Three-photon Rabi model with a Kerr term: seventh level of a sector

A doublet (σz = ±1, σ₊ = σ₋† = |↑⟩⟨↓|) couples to an untruncated oscillator a. In units of a's quantum,
H = a†a + σz + 0.2a†²a² + 0.15(a³ + a†³)(σ₊ + σ₋).
Enclose the seventh-lowest eigenvalue E among the states that H connects to |0,↓⟩ (no quanta).

Bounds are rounded outwards (lower ones down, upper ones up). Gaps and percentage errors come from the printed numbers.

a³σ₊ annihilates |0,↓⟩, and a†³σ₊ and a†³σ₋ alternately generate |0,↓⟩, |3,↑⟩, |6,↓⟩, |9,↑⟩, |12,↓⟩, …. In this chain d(n) = ⟨n|H|n⟩ and β(n) = ⟨n−1|H|n⟩², counting sites from 0.
|6j,↓⟩: d(2j) = 6j − 1 + 0.2(6j)(6j−1) = 7.2j² + 4.8j − 1, β(2j) = 0.0225(6j)(6j−1)(6j−2).
|6j+3,↑⟩: d(2j+1) = (6j+3) + 1 + 0.2(6j+3)(6j+2) = 7.2j² + 12j + 5.2, β(2j+1) = 0.0225(6j+3)(6j+2)(6j+1).
Thus d = −1, 5.2, 11, 24.4, 37.4, 58, 78.2, 106, … and β = 0, 0.135, 2.7, 11.34, 29.7, 61.425, 110.16, 179.55, ….

For any weight q > 0, a link can lower the energy by at most qψ(n)² + (β/q)ψ(n−1)², by a completed square. So H ≥ diag R, with R(n) = d(n) − q(n) − β(n+1)/q(n+1) and q(0) = 0. For the tail, q(2j) = 0.075(6j)(6j−1) and q(2j+1) = 0.05(6j+3)(6j+2) give
R(2j) = 7.2j² + 4.8j − 1 − 0.075(6j)(6j−1) − 0.45(6j+1) = 4.5j² + 2.55j − 1.45,
R(2j+1) = 7.2j² + 12j + 5.2 − 0.05(6j+3)(6j+2) − 0.3(6j+4) = 5.4j² + 8.7j + 3.7.
Beyond site 11, R(n) ≥ R(12) = 175.85 ≥ x = 76.973, so there the pivots of H − x, eliminated inwards by p(n) = d(n) − x − β(n+1)/p(n+1), are at least q(n). From q(12) = 94.5, rounding down:
p(11): 168.227 − 963.9/94.5 → 158.027
p(10): 126.027 − 736.56/158.027 → 121.366
p(9): 91.427 − 548.1/121.366 → 86.91
p(8): 56.427 − 394.875/86.91 → 51.883
p(7): 29.027 − 273.24/51.883 → 23.76
p(6): 1.227 − 179.55/23.76 → −6.33
p(5): −18.973 + 110.16/6.33 → −1.571
p(4): −39.573 + 61.425/1.571 → −0.474
p(3): −52.573 + 29.7/0.474 → 10.085
p(2): −65.973 − 11.34/10.085 → −67.098
p(1): −71.773 + 2.7/67.098 → −71.733
p(0): −77.973 + 0.135/71.733 → −77.972
With six negative pivots, Sylvester's law of inertia allows at most six levels below x, so E ≥ 76.973.

Cutting the chain after site 11 can only raise each level (Ritz). At x = 76.975, rounding up:
p(11): 168.225 → 168.225
p(10): 126.025 − 736.56/168.225 → 121.647
p(9): 91.425 − 548.1/121.647 → 86.92
p(8): 56.425 − 394.875/86.92 → 51.883
p(7): 29.025 − 273.24/51.883 → 23.759
p(6): 1.225 − 179.55/23.759 → −6.332
p(5): −18.975 + 110.16/6.332 → −1.577
p(4): −39.575 + 61.425/1.577 → −0.624
p(3): −52.575 + 29.7/0.624 → −4.978
p(2): −65.975 + 11.34/4.978 → −63.696
p(1): −71.775 + 2.7/63.696 → −71.732
p(0): −77.975 + 0.135/71.732 → −77.973
Seven are negative, so E < 76.975.

Likewise, with more digits and enough sites to converge, for levels 1 to 8:
level | uncoupled | lower | upper
1 | −1 | −1.0226 | −1.0225
2 | 5.2 | 4.7454 | 4.7455
3 | 11 | 10.6029 | 10.6030
4 | 24.4 | 22.9903 | 22.9904
5 | 37.4 | 36.6130 | 36.6131
6 | 58 | 55.6577 | 55.6578
7 | 78.2 | 76.9741 | 76.9742
8 | 106 | 102.7704 | 102.7705
Levels 1 and 2 stay at least 5.76 apart.

Levels 6 to 8 have the mean spacing D ≈ 23.6. Each row is a separate certificate, whose pivots keep more digits than the worked ones.
last site kept | lower (pivots) | upper (chain cut there) | gap/D | time
6 | 76.26 | 82.89 | 0.28 | 5 ms
7 | 76.71 | 77.85 | 0.048 | 6 ms
8 | 76.82 | 77.06 | 0.010 | 4 ms
10 | 76.97381 | 76.97435 | 2.3e-5 | 5 ms
11 | 76.974179 | 76.974190 | 4.7e-7 | 6 ms
13 | 76.9741847615 | 76.9741847668 | 2.2e-10 | 7 ms

The uncertified eigenvector's largest weights are 58% on |18,↓⟩, 21% on |15,↑⟩ and 18% on |21,↑⟩, with ⟨a†a⟩ ≈ 18.0 and ⟨σz⟩ ≈ −0.210. Second-order perturbation theory about site 6 gives 78.2 + 110.16/20.2 − 179.55/27.8 ≈ 77.1948, which is too high by 0.93% of D.